Temple and Lehmann bounds for the attractive Hellmann potential in the s wave

In the continuum in three dimensions, H = −½∇² + V(r) in atomic units, with V(r) = −(1 + e^(−5r))/r. Bound the lowest level E with ℓ = 0, using N-term polynomials in r times r e^(−1.25r) or in r² times r e^(−0.35r²) as reduced radial functions. Errors are relative to the binding energy.

Bounds are rounded outwards (lower ones down, upper ones up), and Temple's parameter ρ is rounded down. Errors and the gap come from the printed numbers.

Temple's bound, E ≥ ⟨H⟩ − σ²/(ρ − ⟨H⟩) with σ² = ⟨H²⟩ − ⟨H⟩², follows from (H − E)(H − ρ) ≥ 0. It needs a ρ above ⟨H⟩ and no higher than the rest of this sector's spectrum. Interval arithmetic shows V ≥ −0.2679 − 0.105993495/sinh²(0.93r) − 4.292541945 sech²(0.93r). That Pöschl–Teller potential, a constant plus ½[α²s(s − 1)/sinh²(αr) − α²b(b + 1) sech²(αr)] with α = 0.93, s = 0.57 and b = 2.69, adds ½[−α²(b − s − 2n)²] to that constant for n nodes. It therefore has its second level at −0.2679 + ½[−(0.93·0.12)²] ≈ −0.2741, so take ρ = −0.28. For reference, node counting gives −0.6144129 < E < −0.6144128. The tables give the N-term Ritz upper bound, that state's variance and Temple bound, and Lehmann's lower bound. Brackets give errors from the middle of the node count's interval.

For u = r e^(−1.25r), Hu/u = 0.25/r − 0.78125 − e^(−5r)/r. ⟨1/r⟩ = 5/4 = 1.25 and ⟨e^(−5r)/r⟩ = 5/36 ≈ 0.138889, so ⟨H⟩ ≈ −0.607639. The square is 0.0625/r² − 0.390625/r + 0.6103515625 − 0.5e^(−5r)/r² + 1.5625e^(−5r)/r + e^(−10r)/r², so ⟨H²⟩ ≈ 0.1953125 − 0.4882813 + 0.6103516 − 0.5208333 + 0.2170139 + 0.6250000 ≈ 0.638563 and σ² ≈ 0.26934. Temple subtracts 0.26934/0.32764 ≈ 0.8221.
With u normalized and ru added, the matrices of 1, H and H² are S ≈ [[1, 1.2], [1.2, 1.92]], H ≈ [[−0.607639, −0.724537], [−0.724537, −0.714815]] and G ≈ [[0.638563, 0.935778], [0.935778, 1.74469]]. From the unrounded entries, Ritz's equation is λ² + 0.297068λ − 0.188760 ≈ 0. Lehmann's bound, the best Temple bound in the span, is the root below ρ of det(G − ρH − λ(H − ρS)), here λ² − 0.210336λ − 2.00592 ≈ 0.
N | Ritz | its σ² | its Temple bound | Lehmann
1 | −0.6076 (1.1%) | 0.2693 | −1.430 (133%) | −1.430 (133%)
2 | −0.6076 (1.1%) | 0.2657 | −1.419 (131%) | −1.316 (114%)
3 | −0.6117 (0.44%) | 0.1616 | −1.099 (79%) | −0.772 (26%)
4 | −0.6131 (0.21%) | 0.09888 | −0.910 (48%) | −0.710 (16%)
6 | −0.61413 (0.046%) | 0.0328 | −0.713 (16%) | −0.638 (3.8%)
8 | −0.614348 (0.011%) | 0.0103 | −0.646 (5.1%) | −0.6203 (0.96%)
At N = 8 (50 ms), the Ritz state's innermost 1% of probability carries 92% of σ², and its outermost 1% carries under 1%. The node count's ρ = −0.138 would take Lehmann's bound to −0.6180 (0.58%).

For u = r e^(−0.35r²), Hu/u = −1/r + 1.05 − 0.245r² − e^(−5r)/r. ⟨1/r⟩ = √70/(5√π) ≈ 0.944069744, ⟨r²⟩ = 15/7 ≈ 2.14285714 and ⟨e^(−5r)/r⟩ ≈ 0.0458097578, so ⟨H⟩ ≈ −0.464880. The square is 1/r² − 2.1/r + 1.1025 + 0.49r − 0.5145r² + 0.060025r⁴ + 2e^(−5r)/r² − 2.1e^(−5r)/r + 0.49r e^(−5r) + e^(−10r)/r², so ⟨H²⟩ ≈ 1.400000 − 1.982546 + 1.102500 + 0.660849 − 1.102500 + 0.459375 + 0.503026 − 0.096200 + 0.003987 + 0.130392 ≈ 1.07888 and σ² ≈ 0.86277. Temple subtracts 0.86277/0.18488 ≈ 4.667.
Adding r²u gives S ≈ [[1, 2.14286], [2.14286, 7.65306]], H ≈ [[−0.46488, −0.981807], [−0.981807, −0.911145]] and G ≈ [[1.07888, 0.817432], [0.817432, 3.00217]]. From the unrounded entries, Ritz's equation is λ² + 0.0853092λ − 0.176522 ≈ 0. Lehmann's is λ² + 2.87808λ − 6.18974 ≈ 0.
N | Ritz | its σ² | its Temple bound | Lehmann
1 | −0.4648 (24%) | 0.863 | −5.14 (737%) | −5.14 (737%)
2 | −0.4649 (24%) | 0.879 | −5.22 (750%) | −4.32 (603%)
3 | −0.5258 (14%) | 0.978 | −4.51 (634%) | −3.14 (411%)
4 | −0.530 (14%) | 1.07 | −4.81 (683%) | −2.97 (383%)
6 | −0.553 (10%) | 1.214 | −5.00 (714%) | −2.65 (331%)
8 | −0.5656 (7.9%) | 1.31 | −5.16 (740%) | −2.53 (312%)
At N = 8 (1.7 s), the Ritz state's innermost 1% of probability carries 86% of σ², and its outermost 1% carries 1%.

With ρ = −0.28, the tables give at best −0.6203 ≤ E ≤ −0.614348, a gap of 0.97%.